Choosing moments to bound the energy of a seven-site cluster with 10 bonds in the Hubbard model

The seven sites have one orbital each, and the 10 bonds are 1–2–3–4–5–6, 1–4, 1–6, 2–5, 3–7 and 5–7. The Hamiltonian is H = −t Σ hᵢⱼ + U Σ nᵢ↑nᵢ↓, where hᵢⱼ = Σσ (c†ᵢσ cⱼσ + h.c.) hops along a bond. Here t = 1 and U = 8, so energies are in units of t.

E₀ is the lowest energy of this finite lattice model with six electrons. Which of 10 families of constraints raise a lower bound on it most?

Bounds are rounded outwards (lower ones down, upper ones up), and in the table of candidates, shares between 1.5% and 2% are rounded down. Unless stated otherwise, gaps and percentages come from the printed numbers.

The one-electron levels are ±2.962, ±1, ±0.477 and 0, so six free electrons close a shell below a gap of 0.477, at a total of −8.88. With the interaction, the best determinant found, with Sᶻ = 1, gives E₀ ≤ −3.383, and a Lanczos vector of spin 1 over 1225 determinants gives E₀ ≤ −4.084. Their difference, 0.701, serves as the correlation energy.

A ground state makes the matrix ⟨A†B⟩ positive semidefinite for A, B in any list of operators, and has ⟨A†(Σnᵢ − 6)⟩ = 0, so the least ⟨H⟩ under these conditions is a lower bound. The first list has 1, cᵢσ, nᵢ, nᵢ↑nᵢ↓, cᵢ↑cᵢ↓, the spins Sᵢ and their adjoints. Averaging over spin rotations and the four permutations of the sites that preserve H leaves 75 unknown moments, and the bound is −8.879, which up to rounding is no better than dropping the interaction. No state has the optimal moments found. They make site 5 empty, single and double with probabilities p₀ = 0.000, p₁ = 1.000 and p₂ = 0.000, for which Cauchy–Schwarz limits √(⟨h₂₅⟩² + ⟨h₄₅⟩² + ⟨h₅₆⟩² + ⟨h₅₇⟩²) to √(8p₁)(√p₀ + √p₂) = 0.00, yet they have √(0.170² + 0.170² + 1.404² + 1.404²) = 2.00.

At site 1 the equations of motion are
  [c₁↑, H] = −c₂↑ − c₄↑ − c₆↑ + 8n₁↓c₁↑,
  [n₁↓c₁↑, H] = 8n₁↓c₁↑ − (n₁↓c₂↑ − S⁻₁c₂↓ + c†₂↓c₁↑c₁↓) − (n₁↓c₄↑ − S⁻₁c₄↓ + c†₄↓c₁↑c₁↓) − (n₁↓c₆↑ − S⁻₁c₆↓ + c†₆↓c₁↑c₁↓).
They suggest some of these 10 candidates, each taken together with adjoints, spin-rotated images and i ↔ j:
- Hubbard operators: nᵢ↓cᵢ↑ on the 7 sites
- hops: Σσ c†ᵢσ cⱼσ on the 10 bonds
- triplet pairs: cᵢ↑cⱼ↑ on the 10 bonds
- spin-dressed electrons: Sᶻᵢcⱼ↑ + S⁻ᵢcⱼ↓ on the 10 bonds
- pair-dressed holes: c†ⱼ↓cᵢ↑cᵢ↓ on the 10 bonds
- spin-dressed Hubbard operators: Sᶻᵢ(nⱼ↓ − ½)cⱼ↑ + S⁻ᵢ(nⱼ↑ − ½)cⱼ↓ on the 10 bonds
- distant charge dressings: nᵢcₖ↑ on the 9 pairs i, k two bonds apart
- distant pair dressings: c†ₖ↓cᵢ↑cᵢ↓ on the 9 pairs i, k two bonds apart
- two-site density matrices: ρ ⪰ 0 on the 10 bonds
- stationarity conditions: ⟨[H, A†B]⟩ = 0, true of any eigenstate, for A and B of the form cᵢ↑ or nᵢ↓cᵢ↑

Each round tries every candidate left. The table gives the share of the remaining gap that it closes, and the best is kept. A row ends when its family is kept. We stop after six rounds. Figures for sets whose bounds aren't printed use unrounded values.

candidate | round 1 | round 2 | round 3 | round 4 | round 5 | round 6
Hubbard operators | 63%
hops | 13% | 0% | <0.1% | 4% | 0% | 0.1%
triplet pairs | 0% | 0% | 0% | 0% | 0% | 0%
spin-dressed electrons | 0% | 46%
pair-dressed holes | 30% | 1% | 2% | 4% | 4% | 5%
spin-dressed Hubbard operators | 0% | 10% | 16%
distant charge dressings | 0.4% | 11% | 1.8% | 8% | 1% | 3%
distant pair dressings | 3% | 7% | 6% | 9% | 6%
two-site density matrices | 30% | 10% | <0.1% | 14%
stationarity conditions | 0% | 0.2% | 0.2% | 0.2% | 0.1% | 0.1%

round | added | moments | largest block | seconds for the kept set | E₀ ≥ | gap/correlation energy
1 | Hubbard operators | 102 | 8 | 0.04 | −5.838 | 250%
2 | spin-dressed electrons | 220 | 16 | 0.08 | −5.023 | 134%
3 | spin-dressed Hubbard operators | 370 | 24 | 0.2 | −4.873 | 113%
4 | two-site density matrices | 370 | 24 | 0.2 | −4.766 | 97%
5 | distant pair dressings | 577 | 31 | 0.4 | −4.725 | 91%
6 | pair-dressed holes | 850 | 39 | 0.8 | −4.694 | 87%

The spin-dressed electrons work together with the Hubbard operators: they raise the bound by under 0.001 in round 1, but by 0.815 in round 2. Once the Hubbard operators are in, the gain from two-site density matrices falls from 1.450 to 0.181. Leaving one family out of the final set multiplies its gap by 3.4 (Hubbard operators), 2.3 (spin-dressed electrons), 1.34 (spin-dressed Hubbard operators), 1.10 (two-site density matrices), 1.07 (distant pair dressings) and 1.05 (pair-dressed holes).

Here are some uncertified moments of the optima found, beside the symmetry-averaged trial state's. Spin correlations are left out where the energy needn't fix them yet.

moment | round 1 | round 2 | round 6 | trial state
⟨n₁⟩ | 0.814 | 0.840 | 0.844 | 0.848
⟨n₂⟩ | 0.902 | 0.877 | 0.875 | 0.882
⟨n₅⟩ | 0.857 | 0.827 | 0.829 | 0.788
⟨n₆⟩ | 0.855 | 0.869 | 0.867 | 0.877
⟨n₁↑n₁↓⟩ | 0.020 | 0.025 | 0.028 | 0.030
⟨n₂↑n₂↓⟩ | 0.018 | 0.022 | 0.025 | 0.024
⟨n₅↑n₅↓⟩ | 0.024 | 0.028 | 0.034 | 0.031
⟨n₆↑n₆↓⟩ | 0.016 | 0.020 | 0.022 | 0.026
⟨h₁₂⟩ | 0.653 | 0.621 | 0.607 | 0.528
⟨h₁₆⟩ | 0.872 | 0.717 | 0.685 | 0.702
⟨h₂₅⟩ | 0.560 | 0.498 | 0.478 | 0.373
⟨h₅₆⟩ | 0.704 | 0.706 | 0.713 | 0.675
⟨S₁·S₂⟩ | – | −0.239 | −0.209 | −0.103
⟨S₁·S₆⟩ | – | −0.292 | −0.243 | −0.256
⟨S₂·S₅⟩ | – | −0.192 | −0.181 | 0.034
⟨S₅·S₆⟩ | – | −0.265 | −0.247 | −0.192

The mean occupations per one-electron orbital, each rounded on its own, are:

level | round 1 | round 2 | round 6 | trial state
−2.962 | 1.827 | 1.722 | 1.719 | 1.635
−1.000 | 1.385 | 1.457 | 1.442 | 1.486
−0.477 | 1.120 | 1.112 | 1.120 | 0.911
0.000 | 0.893 | 0.885 | 0.887 | 1.000
0.477 | 0.628 | 0.463 | 0.431 | 0.345
1.000 | 0.147 | 0.271 | 0.259 | 0.439
2.962 | 0.0001 | 0.091 | 0.143 | 0.184

With the multipliers checked in interval arithmetic, the families kept give −4.694 ≤ E₀ ≤ −4.084. For other values of U, here is the bracket with the first list and Hubbard operators, and the share of it that one more family closes.

U | −8 | −2 | 1 | 2 | 4 | 16
E₀ ≤ | −26.771 | −12.162 | −7.636 | −6.649 | −5.337 | −3.316
E₀ ≥ | −27.598 | −12.557 | −7.829 | −7.279 | −6.585 | −5.191
hops | 0% | 0% | 0% | 0% | 0% | 0%
triplet pairs | 0% | 0% | 0% | 0% | 0% | 0%
spin-dressed electrons | 8% | 14% | 69% | 56% | 48% | 50%
pair-dressed holes | 13% | 11% | 9% | 3% | 2% | 1%
spin-dressed Hubbard operators | 6% | 8% | 7% | 4% | 5% | 21%
distant charge dressings | 17% | 30% | 24% | 14% | 11% | 11%
distant pair dressings | 12% | 22% | 19% | 15% | 9% | 4%
two-site density matrices | 0% | 0% | 0% | 1% | 4% | 28%
stationarity conditions | 0.2% | 0.1% | 2% | 1% | 0.3% | 0.2%